Frustrating spins 1/2 on a 12-site fragment of the simple cubic lattice

All 12 sites have spin s = 1/2. H = Σ J Sᵢ·Sⱼ over 16 bonds:
J = 1 on 2–3, 3–8, 4–5, 5–10, 8–9, 10–11
J = −1 on 1–2, 1–5, 2–6, 7–11, 8–12, 11–12
J = x on 5–6, 5–7, 6–8, 7–8
As x rises from 0, bound the first point x* at which the ground state's total spin changes.

Bounds are rounded outwards (lower ones down, upper ones up), and the intercepts and slopes of the states' lines are rounded up. Percentages come from the printed bounds.

Write H = A + xB. For x ≤ 0, Lieb–Mattis applies to the sublattices {1,2,5,6,7,8,11,12} and {3,4,9,10}, of spins 8×1/2 = 4 and 4×1/2 = 2, so S = 2. Let E be the lowest energy with S = 2, and F that of the other 6 sectors. Certified diagonalization (<0.1 s) gives, at x = 0:
S | multiplets | energy ≥ | slope ⟨B⟩ ≤
0 | 132 | −3.890 | −0.066
1 | 297 | −4.001 | 0.148
2 | 275 | −4.122 | 0.587
3 | 154 | −3.615 | 0.529
4 | 54 | −3.035 | 0.443
5 | 11 | −1.539 | 0.751
The one sector left out has energy ≥ −0.001.

Split B into solvable pieces, with S(…) summing spins:
  S(5,8)·S(6,7) ≥ −1×(1 + 1) = −2
So B ≥ −2. By Weyl, F ≥ −4.001 − 2x while E's state at x = 0 gives E ≤ −4.121 + 0.587x, so x* ≥ 0.12/2.587 ≥ 0.0463.

E and F are concave, so they lie above their chords and below their states' lines ⟨A⟩ + x⟨B⟩. The spin holds while one of E's lines is under F's chords, and has changed once one of F's lines is under E's chords. A coarse scan first finds the spin changed at x = 0.5, so start there.
x = 0.5: E ≥ −4.008 with line −3.854 − 0.307x, and F ≥ −4.112 (S = 0) with line −3.635 − 0.952x.
  −4.121 + 0.587x minus F's chord is −0.12 at 0 and 0.2845 at 0.5, so x* ≥ 0.5×0.12/0.4045 ≥ 0.14.
  −3.635 − 0.952x minus E's chord is 0.487 at 0 and −0.103 at 0.5, so x* ≤ 0.5×0.487/0.59 ≤ 0.42.
x = 0.3: E ≥ −3.998 with line −4.051 + 0.181x, and F ≥ −3.974 (S = 1) with line −3.983 + 0.036x.
  [0, 0.3] is safe: at worst, at 0.3, −3.996 < −3.974.
  −4.051 + 0.181x minus F's chord is −0.0227 at 0.3 and 0.1515 at 0.5, so x* ≥ 0.3 + 0.2×0.0227/0.1742 ≥ 0.326.
  −3.635 − 0.952x minus E's chord is 0.0774 at 0.3 and −0.103 at 0.5, so x* ≤ 0.3 + 0.2×0.0774/0.1804 ≤ 0.386.
x = 0.35: E ≥ −3.992 with line −4.016 + 0.074x, and F ≥ −3.992 (S = 0) with line −3.77 − 0.63x.
  −4.016 + 0.074x minus F's chord is −0.0198 at 0.3 and 0.0019 at 0.35, so x* ≥ 0.3 + 0.05×0.0198/0.0217 ≥ 0.3456.
  −3.77 − 0.63x minus E's chord is 0.0015 at 0.35 and −0.077 at 0.5, so x* ≤ 0.35 + 0.15×0.0015/0.0785 ≤ 0.3529.
x = 0.348: E ≥ −3.9913 with line −4.0183 + 0.0779x, and F ≥ −3.9902 (S = 0) with line −3.7725 − 0.6252x.
  [0.3, 0.348] is safe: at worst, at 0.348, −3.9911 < −3.9902.
  −4.0183 + 0.0779x minus F's chord is −0.0009908 at 0.348 and 0.000965 at 0.35, so x* ≥ 0.348 + 0.002×0.0009908/0.0019558 ≥ 0.3490.
  −3.7725 − 0.6252x minus E's chord is 0.00068 at 0.35 and −0.0771 at 0.5, so x* ≤ 0.35 + 0.15×0.00068/0.07778 ≤ 0.3514.
x = 0.3495: E ≥ −3.9912 with line −4.0171 + 0.0745x, and F ≥ −3.9912 (S = 0) with line −3.7713 − 0.6288x.
  −4.0183 + 0.0779x minus F's chord is −0.0009908 at 0.348 and 0.00012605 at 0.3495, so x* ≥ 0.348 + 0.0015×0.0009908/0.00111685 ≥ 0.3493.
  −3.7713 − 0.6288x minus E's chord is 0.00062 at 0.35 and −0.0777 at 0.5, so x* ≤ 0.35 + 0.15×0.00062/0.07832 ≤ 0.3512.

So 0.3493 ≤ x* ≤ 0.3512. The width is 0.54% of the lower end, and Weyl's bound reached 13% of that end. To first order in x, S = 1 would cross at (−4.001 + 4.122)/(0.587 − 0.148) ≈ 0.276. Classical spins start to cant near 0.250. Further diagonalization finds a ground state with S = 0 at x = 0.352, 0.5, 1, 1.5, 2, 3, 5 and 10.